Delsarte–Yudin bounds for 11 axes on ℝP² with the frame potential (1 − r²)^(5/2)

N = 11 undirected axes in ℝ³ act as classical particles. Two at an angle θ have the distance r = sin θ. The energy E sums (1 − r²)^(5/2) over all 55 pairs, and E₀ is its minimum. Particles may coincide.

Bounds, including those on the energy's second difference in N, are rounded outwards (lower ones down, upper ones up). Gaps and the slack on the trial come from the printed bounds, and shares of the slack are rounded so that they add up.

With t = cos²θ, a pair has f(t) = t^(5/2). The zonal polynomials of ℝP² are P₁ = (3t − 1)/2, P₂ = (35t² − 30t + 3)/8, P₃ = (231t³ − 315t² + 105t − 5)/16, P₄ = (6435t⁴ − 12012t³ + 6930t² − 1260t + 35)/128, P₅ = (46189t⁵ − 109395t⁴ + 90090t³ − 30030t² + 3465t − 63)/256, … By the addition theorem, each structure factor S_k = 1 + (2/11) Σ_pairs P_k(t) is a sum of squares. For h = Σ c_k P_k,
E = 60.5 c₀ − 5.5 h(1) + Σ_pairs (f − h) + 5.5 Σ_(k≥1) c_k S_k,
so E₀ ≥ 60.5 c₀ − 5.5 h(1) if h ≤ f and c₁, c₂, … ≥ 0. Numerically f = 0.167 + 0.521 P₁ + 0.281 P₂ + 0.0339 P₃ − 0.00316 P₄ + 0.000732 P₅ − 0.000242 P₆ + … The negative P₄ term rules out h = f.

Linear programs find h, and interval arithmetic proves h ≤ f. The dual optimum (uncertified) gives a particle w partners at each contact point t, and its first negative S_k shows the least degree worth trying next.
degree | t (w) with w ≥ 0.01 | f(t) | lower bound | next S_k ≤ −0.002 (k ≤ 30) | seconds
1 | 0.267 (10) | 0.037 | 2.01 | S₂ = −2.1 | 0.06
2 | 0 (4.1), 0.45 (5.9) | 0, 0.136 | 4.427 | S₃ = −0.45 | 0.04
3 | 0 (3.9), 0.429 (6), 1 (0.1) | 0, 0.121, 1 | 4.5106 | S₅ = −0.44 | 0.05
5 | 0 (3.3), 0.044 (0.84), 0.438 (5.8), 1 (0.08) | 0, 0.0004, 0.127, 1 | 4.5178 | S₉ = −0.26 | 0.06
9 | 0 (2.5), 0.019 (1.6), 0.437 (5.8), 1 (0.08) | 0, 5×10⁻⁵, 0.126, 1 | 4.5178 | S₁₃ = −0.088 | 0.07
13 | 0 (2.3), 0.016 (1.8), 0.437 (5.8), 1 (0.08) | 0, 3×10⁻⁵, 0.126, 1 | 4.5178 | S₁₇ = −0.054 | 0.08
18 | 0 (2.2), 0.013 (1.6), 0.029 (0.3), 0.437 (5.8), 1 (0.08) | 0, 2×10⁻⁵, 0.0001, 0.126, 1 | 4.5178 | – | 0.1

The best of 300 descents has, numerically, the point group D5d, 3 kinds of site (5 + 5 + 1) and the Delaunay coordinations 5 (×6), 6 (×5). Its pairs lie at t = 0.005 (×5), 0.006 (×10), 0.041 (×5), 0.114 (×5), 0.315 (×5), 0.415 (×5), 0.485 (×5), 0.503 (×10), 0.540 (×5), where f = 1.578×10⁻⁶, 2.509×10⁻⁶, 0.0003422, 0.004373, 0.05568, 0.1111, 0.1642, 0.1798, 0.2141 (at the unrounded t). Its S_k start 0.00024, 0.00044, 0.031, 2.7, 0.97, 0.19. Its verified energy gives 4.5178 ≤ E₀ ≤ 4.5470. Relative to the upper bound, the gap is 56% at degree 1, 2.6% at 2, 0.80% at 3, 0.64% at 5, 0.64% at 9, 0.64% at 13 and 0.64% at 18.

A short certificate is exactly
h = 0.16557 + 0.5173 P₁ + 0.2792 P₂ + 0.0349 P₃ + 0.003 P₅,
with h ≤ f proved on 13 subintervals. It has h(1) = 0.99997 against f(1) = 1, so E₀ ≥ 4.5171. Its slack on the trial is 0.0299. From unrounded values, the S_k supply 78.4% of that, including S₁ (2.3%), S₂ (2.2%), S₃ (20.1%) and S₅ (53.8%). The table shares out the rest, assigning the trial's pairs to the nearest local minimum of f − h.
t | P₁, P₂, P₃, P₅ | f | h | pairs | share of slack
0 | −0.5, 0.375, −0.313, −0.246 | 0 | −0.00002 | 15 | 1.5%
0.049 | −0.427, 0.202, −0.037, 0.174 | 0.00053 | 0.00052 | 10 | 1.8%
0.439 | 0.159, −0.428, −0.004, −0.067 | 0.12769 | 0.12769 | 30 | 18.3%
1 | 1, 1, 1, 1 | 1.00000 | 0.99997 | 0 | 0%

The same h gives E₀ ≥ 0.082785N² − 0.499985N for every N.
N | lower | upper
9 | 2.205 | 2.350
10 | 3.2786 | 3.3369
11 | 4.5171 | 4.5470
12 | 5.9212 | 5.9758
13 | 7.4908 | 7.5596
With the best bounds for 11, this puts E₀(12) − 2E₀(11) + E₀(10) between 0.10 and 0.28.